Six neutrons in the 0j15/2 shell with pairing and a hexadecapole force: bounds on the lowest I = 1 level

Six neutrons occupy one j = 15/2 orbit, a finite basis of 16 states. In MeV,
H = −2 n₀ − 0.56 n₂ + 0.11 n₄ + 0.44 n₆ + 0.16 n₈ − 0.34 n₁₀ − 0.16 n₁₂ + 0.47 n₁₄,
where n_J counts the pairs of angular momentum J = 0, 2, …, 14. The pair energies are those of a hexadecapole–hexadecapole attraction, rounded, with a further 1 MeV of attraction for J = 0. Bound E, the lowest of the two levels with total spin I = 1.

Bounds are rounded outwards (lower ones down, upper ones up), and the certificate's collected terms down. Gaps and percentages come from the printed numbers.

⟨H⟩ depends only on the mean n_J ≥ 0, so minimizing it under any conditions that every state obeys bounds E from below. There are 6·5/2 = 15 pairs, so E ≥ 15·(−2) = −30. Written as a sum over pairs, I² fixes X = 6 n₂ + 20 n₄ + 42 n₆ + 72 n₈ + 110 n₁₀ + 156 n₁₂ + 210 n₁₄ at I(I + 1) + 6·4·j(j + 1) = 2 + 1530 = 1532. These sum rules give −11.99, at n₀ ≈ 7.70 and n₁₄ ≈ 7.30.

The square of the rank-k multipole operator (k = 2, …, 15) can't be negative. Recoupled into pairs, it is G_k = 6 + 2 Σ R_k(J) n_J ≥ 0, with R_k(J) = −16{15/2 15/2 J; 15/2 15/2 k} (a 6j symbol). With v particles unpaired (the seniority), the quasi-spin Casimir gives n₀ = (6 − v)(12 − v)/32. Only v = 6 occurs here, so n₀ = 0.

Of these 15 inequalities the minimum violates eight. Each step imposes the violated one that raises the bound most. Only the closest runners-up are named, and bounds come from the unrounded minima.
1. Imposing n₀ ≤ 0 gives E ≥ −5.35, at n₂ = 59/52 and n₁₀ = 721/52. In its place, G₉ (which was −9.8) would give −8.05, G₃ (which was −14) would give −9.18 and G₁₅ (which was −9.4) would give −9.25.
2. G₁₀ = 6 + (1560090 n₀ − 747270 n₂ + 527850 n₄ − 449190 n₆ + 474810 n₈ − 515014 n₁₀ − 244902 n₁₂ − 12054 n₁₄)/780045 is −4.24 there. Imposing G₁₀ ≥ 0 gives E ≥ −3.68, at n₂ ≈ 4.13, n₄ ≈ 1.38 and n₁₂ ≈ 9.48. In its place, G₂ (which was −5.3) would give −5.01, G₆ (which was −1.6) would give −5.25 and G₁₁ (which was −1.6) would give −5.25.
3. G₃ = 6 − (881790 n₀ + 642694 n₂ + 194470 n₄ − 236642 n₆ − 400722 n₈ − 164970 n₁₀ + 294294 n₁₂ + 248430 n₁₄)/440895 is −6.96 there. Imposing G₃ ≥ 0 gives E ≥ −3.67, at n₂ ≈ 2.14, n₄ ≈ 1.86, n₁₀ ≈ 5.07 and n₁₂ ≈ 5.92. In its place, G₈ (which was −3.3) would give −3.68.
Now all 15 hold. For a certificate, subtract the conditions with rounded multipliers, collect terms, and give all 15 pairs the lowest coefficient:
H ≥ H − 2.62 (−n₀) − 0.401 G₁₀ − 0.00178 G₃ − 0.000937 (X − 1532)
≥ −0.9812 − 0.1785 n₀ − 0.1789 n₂ − 0.1794 n₄ + 0.6306 n₆ − 0.1532 n₈ − 0.1790 n₁₀ − 0.1791 n₁₂ + 0.2804 n₁₄
≥ −0.9812 − 15·0.1794 ≥ −3.68. The unrounded certificate, which isn't printed, proves the stronger −3.67.
Leaving out one group at a time, the linear program falls to −6.97 without seniority, to −5.25 without the even-rank G_k and to −3.68 without the odd-rank G_k.

Trial states in this sector bound E from above. One of greatest G₂, with n_J ≈ 0, 0.76, 2.09, 2.16, 1.80, 2.91, 3.02, 2.26, gives E ≤ 0.63. The best I = 1 vector in 332 determinants (0.1 s), with n_J ≈ 0, 0.57, 2.40, 1.42, 2.28, 3.50, 2.63, 2.20, gives E ≤ 0.36. The best vector's excess of 4.04 MeV over −3.68 comes from the certificate's terms (multiplier times value in the unrounded state), led by 0.401·4.48 for G₁₀ (44%), 0.81·1.42 for n₆ (28%) and 0.4598·2.20 for n₁₄ (25%).

For O of the form a†a†a† (T1) or a†a†a (T2), the three-body terms of O†O + OO† ≥ 0 cancel, which leaves 40 matrix conditions on the n_J, of size ≤ 8. Step 3 violates 15, above all T2 at rank 9/2. That one implies 31 n₀ − 51 n₂ + 10 n₄ + 34 n₆ + 138 n₈ + 7 n₁₀ − 17 n₁₂ − 11 n₁₄ ≥ 0, where step 3 has −156, and this cut alone gives −3.65. With all 40, a minimum (uncertified) has n_J ≈ 0, 1.59, 2.24, 0.00, 1.15, 4.58, 4.64, 0.80.
conditions | E ≥ | gap | time
sum rules | −11.99 | 500% | <1 ms
linear program | −3.67 | 163% | 2 ms
+ T1 | −3.64 | 162% | 40 ms
+ T2 | −2.39 | 111% | 0.1 s
Gaps to the upper bound are shares of the 2.47 MeV spread of the pair energies. So −2.39 ≤ E ≤ 0.36 MeV, with the lower bound from the T2 row, whose own certificate isn't printed.

Nearby spins have these numbers of levels, two lower bounds and upper bound.
I | levels | linear program | + T1, T2 | E ≤
0 | 6 | −6.98 | −5.09 | −4.86
1 | 2 | −3.67 | −2.39 | 0.36
2 | 11 | −6.76 | −5.02 | −2.42
3 | 9 | −4.97 | −4.07 | −1.66
4 | 17 | −6.72 | −4.94 | −3.51
5 | 13 | −4.96 | −3.98 | −1.38
6 | 22 | −6.65 | −4.82 | −2.55
7 | 17 | −4.93 | −3.86 | −1.47
The ground state lies at or below −4.86. Run on all 30 possible spins, listed or not, the linear program leaves I = 0, 2, 3, 4, 5, 6, 7, 8, 9, 10, 12 or 14 for it, the least bound among the rest being −4.77 at I = 11. Adding T1 and T2 leaves I = 0, 2 or 4, the least bound among the rest being −4.82 at I = 6.